Dicke model of 2 qubits

N = 2 qubits with Pauli matrices X, Y, Z couple to an untruncated mode through q = a + a† and y = ΣXᵢ/√N. In units of a's quantum,
H = a†a + 0.5ΣZᵢ + 0.6qy.
Enclose the ground energy E over all spin sectors, and ⟨q²⟩.

Bounds are rounded outwards (lower ones down, upper ones up), and product states' energies are rounded up. Gaps come from the printed numbers.

With |A|² = A†A, a†a = |a − a†|²/4 + q²/4 − 1/2, so the commuting coordinates x = (q, y) have the potential xᵀKx/4, with K = [1, 1.2; 1.2, 0]. The qubits' splitting is Δ = 1. If their total spin were an oscillator (Holstein–Primakoff), the squared frequencies would be the eigenvalues of diag(1, 1)(K + diag(0, 1)), so z² − 2z − 0.44 = 0 and z ≈ −0.200, 2.20. A negative root means that ⟨X⟩ = 0 is unstable at large N, so there is no estimate. A product state with ⟨X⟩ = 0.72, and each mode in its best Gaussian state, gives E ≤ −1.067. Ritz's method on 243 permutation-symmetric states about ⟨X⟩ = 0 gives E ≤ −1.245, a gain of C ≈ 0.178.

From below, subtract |A|²/4 for one operator A on each mode and each qubit, as if the ground state were a Gaussian in x.
For a: A = (a − a†) + 0.83q + 0.78y. Its commutator leaves (0.83 − 1)/2 = −0.085.
For a qubit: A = −icY + 1.27(X − y/√2) + (0.54q + 0.99y)/√2. Its own X has the weight 1.27 + (0.99 − 1.27)/2 = 1.13, so c = 1/1.13 ≈ 0.88496 makes the commutator supply 0.5Z. In the sum over the group, Σ(X − y/√N)² = N − y² and its cross terms cancel, so the group costs 2(c² + 1.27²)/4 ≤ 1.199.
Let W's rows be the linear forms in x that end each A. What is left of K is
K + diag(0, 1.27²) − WᵀW = [0.0195, 0.018; 0.018, 0.0244].
That is positive semidefinite, with the nonzero pivots 0.020, 0.0078, so E ≥ −0.085 − 1.199 = −1.284.

With more digits, and with parts of W left out:
restriction | lower bound | gap/C | time
no x in the mode's A (adiabatic) | −1.568 | 1.8 | 10 ms
W diagonal | −1.816 | 3.2 | 10 ms
no q in the qubits' A | −1.423 | 1.0 | 10 ms
no y in the mode's A | −1.449 | 1.1 | 10 ms
no restriction | −1.275 | 0.17 | 10 ms

Re-optimized squares give H + 0.05q² ≥ −1.17 and H − 0.05q² ≥ −1.429. Subtracting E ≤ −1.245 and dividing shows 1.5 ≤ ⟨q²⟩ ≤ 3.68 in the ground state, where a's vacuum has 1.

With one thing changed, and C taken afresh in each row:
change | product state's ⟨X⟩ | its energy | oscillator estimate | E | gap/C
mode–qubit couplings × 0.25 | 0 | −1.000000 | −1.011582 | [−1.011479, −1.011443] | 0.0031
× 0.5 | 0 | −1.00000 | −1.05132 | [−1.04900, −1.04826] | 0.015
× 0.75 | 0 | −1.0000 | −1.1527 | [−1.1252, −1.1193] | 0.049
× 1.5 | 0.951 | −1.774 | unstable | [−1.947, −1.828] | 2.2
× 2 | 0.985 | −2.9668 | unstable | [−3.0944, −2.9766] | 12
each N × 4 | 0.72 | −4.268 | unstable | [−4.503, −4.413] | 0.62
each N × 20 | 0.72 | −21.344 | unstable | [−21.583, −21.433] | 1.7